Lattice gas on the ruby lattice, with V₁, V₂, V₄, W₁ and W₂

The infinite ruby lattice has sites (−1,−1), (2,−1), (1,1), (3,1), (−1,2), (1,3), repeated with periods (5,0) and (0,5), with metric R² = x² + xy + y². Each site has an occupation n = 0 or 1, and H = Σ V nᵢnⱼ + Σ W nᵢnⱼnₖ, counting each pair once, with couplings labelled by symmetry class. W₁ acts on every image of the equilateral triangle (1,1), (3,1), (1,3) (1/3 per site). W₂ acts on every image of the right triangle (2,−1), (1,1), (3,1) (2 per site).

class | R² | example | pairs per site
1 | 3 | (2,−1) to (1,1) | 1
2 | 4 | (1,1) to (3,1) | 1
4 | 9 | (−2,1) to (1,1) | 1

Bound the least energy per site E₀ at each density θ from 0 to 1, for (V₁, V₂, V₄, W₁, W₂) = (8, 5, 2, 2, −1), (20, 16, 3, 4, 2), (8, 6, −9, 4, −1), (4, −4, 2, 1, −1) and (8, 8, −3, 3, 1).

With spatial averages θ = ⟨n⟩, P = ⟨nᵢnⱼ⟩ and T = ⟨nᵢnⱼnₖ⟩, the energy per site is E = V₁P₁ + V₂P₂ + V₄P₄ + (1/3)W₁T₁ + 2W₂T₂. An inequality that holds in every state of a small cluster can be averaged over all the cluster's symmetry images. That makes it a linear constraint on these moments in any configuration, periodic or not. Below, a, b, c, … are the values on a cluster's sites, in order, and brackets give the classes of their pairs. Coexisting domains of two structures attain the chord between their points (θ, E). Kanamori's method proves a chord to be E₀ by writing E minus the chord as a sum of nonnegative terms.

For (8, 5, 2, 2, −1), E = 8P₁ + 5P₂ + 2P₄ + (2/3)T₁ − 2T₂. A search of periodic cells suggests these structures, with moments (θ, P₁, P₂, P₄, T₁, T₂):
I: the empty lattice; (0, 0, 0, 0, 0, 0); E = 0
II: particles only where x + y ≡ 2, 3 mod 5 (6-site cell); (1/3, 0, 0, 0, 0, 0); E = 0
III: particles only where y ≡ 1, 4, 7, 8 mod 10 (12-site cell); (1/2, 0, 1/6, 1/2, 0, 0); E = 11/6
IV: vacancies only where y ≡ 2, 3 mod 5 (6-site cell); (2/3, 1/3, 1/3, 1/3, 0, 1/3); E = 13/3
V: the full lattice; (1, 1, 1, 1, 1, 1); E = 41/3

On the right triangle a (2,−1), b (1,1), c (3,1) [ab in class 1; abc in T₂], L₁ = ⟨ab(1−c)⟩ = P₁ − T₂ ≥ 0.
Chord I–II is exact, as E = 2L₁ + 6P₁ + 5P₂ + 2P₄ + (2/3)T₁ ≥ 0.
On the equilateral triangle a (1,1), b (3,1), c (1,3) [all pairs in class 2], the integer N = a+b+c has ⟨N⟩ = 3θ and ⟨N²⟩ = 3θ + 6P₂, so (N−1)(N−2) ≥ 0 gives L₂ = 1 − 3θ + 3P₂ ≥ 0.
On (−2,1), (1,1), (−1,2) [ac, bc in class 1; ab in 4], (a+b+c−1)(a+b+c−2) ≥ 0 gives L₃ = 1 − 3θ + 2P₁ + P₄ ≥ 0.
Chord II–III is exact, as E − (11θ − 11/3) = 2L₁ + (5/3)L₂ + 2L₃ + 2P₁ + (2/3)T₁ ≥ 0.
On (2,−1), (1,1) [in class 1], L₄ = ⟨(1−a)(1−b)⟩ = 1 − 2θ + P₁ ≥ 0.
Chord III–IV is exact, as E − (15θ − 17/3) = 2L₁ + (5/3)L₂ + 2L₃ + 2L₄ + (2/3)T₁ ≥ 0.
On (−2,1), (1,1) [in class 4], L₅ = ⟨(1−a)(1−b)⟩ = 1 − 2θ + P₄ ≥ 0.
On (1,1), (3,1) [in class 2], L₆ = ⟨(1−a)(1−b)⟩ = 1 − 2θ + P₂ ≥ 0.
On (1,1), (3,1), (1,3) [all pairs in class 2; abc in T₁], ⟨a(1−b)(1−c) + b(1−a)(1−c) + c(1−a)(1−b)⟩ = 3θ − 6P₂ + 3T₁, so L₇ = θ − 2P₂ + T₁ ≥ 0.
Chord IV–V is exact, as E − (28θ − 43/3) = 2L₁ + 6L₄ + 2L₅ + (19/3)L₆ + (2/3)L₇ ≥ 0.

So at chemical potential μ the ground state has θ = 1/3 for 0 < μ < 11, θ = 1/2 for 11 < μ < 15 and θ = 2/3 for 15 < μ < 28. A linear program at fixed θ also bounds E₀, starting from the range that the one-site moment leaves each term alone (Fréchet's inequalities). The table gives its bound at the θ of II, III and IV as larger clusters are admitted, and the worst gap there, relative to the 157/81 by which IV beats a random arrangement with the same θ, which has E = 508/81.

θ | 1/3 | 1/2 | 2/3 | gap
each term alone (Fréchet) | −2/3 | −1 | 11/3 | 146%
plus L on ≤ 3 sites | 0 | 11/6 | 13/3 | 0

For (20, 16, 3, 4, 2), E = 20P₁ + 16P₂ + 3P₄ + (4/3)T₁ + 4T₂. The candidates are:
I: θ = 0, E = 0
II: θ = 1/3, E = 0
III: θ = 1/2, E = 25/6
VI: vacancies only at (−1,−1), (1,1), (2,4), (3,6), with periods (5,0), (−5,10) (12-site cell); (2/3, 1/3, 1/3, 1/3, 0, 1/6); E = 41/3
VII: vacancies only at (6,−2), (−1,−1), (1,1), (4,2), (−3,4), (3,6), with periods (10,0), (0,10) (24-site cell); (3/4, 1/2, 1/2, 1/2, 1/4, 1/4); E = 125/6
V: θ = 1, E = 133/3

Chord I–II is exact, as E = 20P₁ + 16P₂ + 3P₄ + (4/3)T₁ + 4T₂ ≥ 0.
Chord II–III is exact, as E − (25θ − 25/3) = (16/3)L₂ + 3L₃ + 14P₁ + (4/3)T₁ + 4T₂ ≥ 0.
On the rectangle a (2,−1), b (4,−1), c (1,1), d (3,1), add these lines, whose means follow the arrows:
  −(a + b + c + d) → −4θ
  abc + abd + acd + bcd → 4T₂
Over 2⁴ states the least sum is −2, so L₈ = 1 − 2θ + 2T₂ ≥ 0.
Chord III–VI is exact, as E − (57θ − 73/3) = (16/3)L₂ + 3L₃ + 14L₄ + 2L₈ + (4/3)T₁ ≥ 0.
Chord VI–VII is exact, as E − (86θ − 131/3) = 20L₄ + 3L₅ + (56/3)L₆ + (4/3)L₇ + 2L₈ ≥ 0.
On (2,−1), (1,1), (3,1) [ab in 1; bc in 2; abc in T₂], L₉ = ⟨b(1−a)(1−c)⟩ = θ − P₁ − P₂ + T₂ ≥ 0.
Chord VII–V is exact, as E − (94θ − 149/3) = 24L₄ + 3L₅ + (68/3)L₆ + (4/3)L₇ + 4L₉ ≥ 0.
So θ = 1/3 for 0 < μ < 25, θ = 1/2 for 25 < μ < 57, θ = 2/3 for 57 < μ < 86 and θ = 3/4 for 86 < μ < 94. At θ = 1/2 the linear program's bound, with Fréchet's inequalities always kept, drops from 25/6 to 3/2 without L₂ and 8/3 without L₃. No other single L matters there.

For (8, 6, −9, 4, −1), E = 8P₁ + 6P₂ − 9P₄ + (4/3)T₁ − 2T₂. The candidates are:
I: θ = 0, E = 0
VIII: particles only where 4x − y ≡ 1, 9, 12, 13 mod 15 (18-site cell); (1/3, 0, 0, 1/3, 0, 0); E = −3
III: θ = 1/2, E = −7/2
IX: vacancies only where 4x − y ≡ 1, 2, 13, 14 mod 15 (18-site cell); (2/3, 1/3, 1/3, 2/3, 0, 1/6); E = −5/3
V: θ = 1, E = 13/3

On the sites of L₅, L₁₀ = ⟨a(1−b)⟩ = θ − P₄ ≥ 0.
Chord I–VIII is exact, as E + 9θ = 2L₁ + 9L₁₀ + 6P₁ + 6P₂ + (4/3)T₁ ≥ 0.
Chord VIII–III is exact, as E − (−3θ − 2) = 2L₁ + 2L₂ + 9L₁₀ + 6P₁ + (4/3)T₁ ≥ 0.
On a (2,−1), b (1,1), c (3,1), d (−1,2), e (1,3), add:
  a + d → 2θ
  ab + bd → 2P₁
  −2ad → −2P₄
  2bce → 2T₁
  −2(abc + bde) → −4T₂
Over 2⁵ states the least sum is 0, so L₁₁ = θ + P₁ − P₄ + T₁ − 2T₂ ≥ 0.
Chord III–IX is exact, as E − (11θ − 9) = 2L₂ + 7L₄ + 8L₁₀ + L₁₁ + (1/3)T₁ ≥ 0.
Chord IX–V is exact, as E − (18θ − 41/3) = 7L₄ + (20/3)L₆ + (1/3)L₇ + 8L₁₀ + L₁₁ ≥ 0.
So θ = 1/3 for −9 < μ < −3, θ = 1/2 for −3 < μ < 11 and θ = 2/3 for 11 < μ < 18. At θ = 1/2 the linear program's bound drops from −7/2 to −9/2 without L₂. No other single L matters there.

For (4, −4, 2, 1, −1), E = 4P₁ − 4P₂ + 2P₄ + (1/3)T₁ − 2T₂. The candidates are:
I: θ = 0, E = 0
X: particles only at (−1,−3), (−3,−1), (−1,−1), (1,1), (3,1), (1,3), with periods (10,0), (0,10) (24-site cell); (1/4, 0, 1/4, 0, 1/4, 0); E = −11/12
XI: particles only where y ≡ 0 mod 2 (12-site cell); (1/2, 1/6, 1/2, 1/6, 1/2, 1/6); E = −7/6
XII: vacancies only at (−1,−3), (−3,−1), (−1,−1), (1,1), (3,1), (1,3), with periods (10,0), (0,10) (24-site cell); (3/4, 1/2, 3/4, 1/2, 3/4, 1/2); E = −3/4
V: θ = 1, E = 1/3

Chord I–X is exact, as E + (11/3)θ = (16/3)L₁ + (1/3)L₇ + (10/3)L₉ + 2P₁ + 2P₄ ≥ 0.
On a (2,−1), b (4,−1), c (1,1), d (−1,2), e (4,2), f (1,3), g (2,4), add:
  g − d → 0
  −(ab + cf) − 2eg → −4P₂
  2be + ad → 3P₄
  dg − bg → 0, in a further class 7, with R² = 19
  abc + cdf + efg → 3T₂
Over 2⁷ states the least sum is −1, so L₁₂ = 1 − 4P₂ + 3P₄ + 3T₂ ≥ 0.
Chord X–XI is exact, as E − (−θ − 2/3) = (14/3)L₁ + (1/3)L₇ + (2/3)L₉ + (2/3)L₁₂ ≥ 0.
On a (2,−1), b (4,−1), c (1,1), d (3,1), e (−1,2), f (4,2), g (2,4), add:
  −c − 2(b + d + f + g) − 4e → −13θ
  4bd + 3df + 2(ac + ce) → 11P₁
  −cd − 2ab → −3P₂
  4bf + 2ae → 6P₄
  dg − bc → 0, in a further class 3, with R² = 7
  cg − cf → 0, in a further class 6, with R² = 13
  2eg − 2af → 0, in class 7
  −bcd − 2(abd + dfg) → −5T₂
Over 2⁷ states the least sum is −6, so L₁₃ = 6 − 13θ + 11P₁ − 3P₂ + 6P₄ − 5T₂ ≥ 0.
Chord XI–XII is exact, as E − ((5/3)θ − 2) = (8/3)L₁ + (1/3)L₇ + (7/3)L₉ + (1/3)L₁₃ ≥ 0.
Chord XII–V is exact, as E − ((13/3)θ − 4) = (16/3)L₁ + 2L₄ + 2L₅ + (1/3)L₇ + (10/3)L₉ ≥ 0.
So θ = 1/4 for −11/3 < μ < −1, θ = 1/2 for −1 < μ < 5/3 and θ = 3/4 for 5/3 < μ < 13/3. At θ = 1/2 the linear program's bound drops from −7/6 to −127/102 without L₁ and −4/3 without L₇. No other single L matters there.

For (8, 8, −3, 3, 1), E = 8P₁ + 8P₂ − 3P₄ + T₁ + 2T₂. The candidates are:
I: θ = 0, E = 0
VIII: θ = 1/3, E = −1
III: θ = 1/2, E = −1/6
IX: θ = 2/3, E = 11/3
XIII: vacancies only where 4x − y ≡ 2, 14 mod 15 (18-site cell); (5/6, 2/3, 2/3, 5/6, 1/2, 1/2); E = 29/3
V: θ = 1, E = 16

Chord I–VIII is exact, as E + 3θ = 3L₁₀ + 8P₁ + 8P₂ + T₁ + 2T₂ ≥ 0.
Chord VIII–III is exact, as E − (5θ − 8/3) = (8/3)L₂ + 3L₁₀ + 8P₁ + T₁ + 2T₂ ≥ 0.
Chord III–IX is exact, as E − (23θ − 35/3) = (8/3)L₂ + 8L₄ + L₈ + 3L₁₀ + T₁ ≥ 0.
On a (2,−1), b (4,−1), c (1,1), d (3,1), e (−1,2), f (4,2), g (1,3), k (2,4), add:
  2f − 2c − 4k → −4θ
  −2(bd + gk) → −4P₁
  −2(cd + cg + dg) → −6P₂
  −3(ae + bf) → −6P₄
  2ck − (cf + de) → 0, in class 6
  2ek − (af + be) → 0, in class 7
  2cdg → 2T₁
  3abd + 2(bcd + ceg + dgk + fgk) + abc → 12T₂
Over 2⁸ states the least sum is −8, so L₁₄ = 4 − 2θ − 2P₁ − 3P₂ − 3P₄ + T₁ + 6T₂ ≥ 0.
Chord IX–XIII is exact, as E − (36θ − 61/3) = (26/3)L₄ + (31/3)L₆ + (2/3)L₇ + 2L₁₀ + (1/3)L₁₄ ≥ 0.
Chord XIII–V is exact, as E − (38θ − 22) = 10L₄ + 12L₆ + L₇ + 2L₉ + 3L₁₀ ≥ 0.
So θ = 1/3 for −3 < μ < 5, θ = 1/2 for 5 < μ < 23, θ = 2/3 for 23 < μ < 36 and θ = 5/6 for 36 < μ < 38. At θ = 1/2 the linear program's bound drops from −1/6 to −3/2 without L₂. No other single L matters there.

The searches whose results were kept took 0.3 s.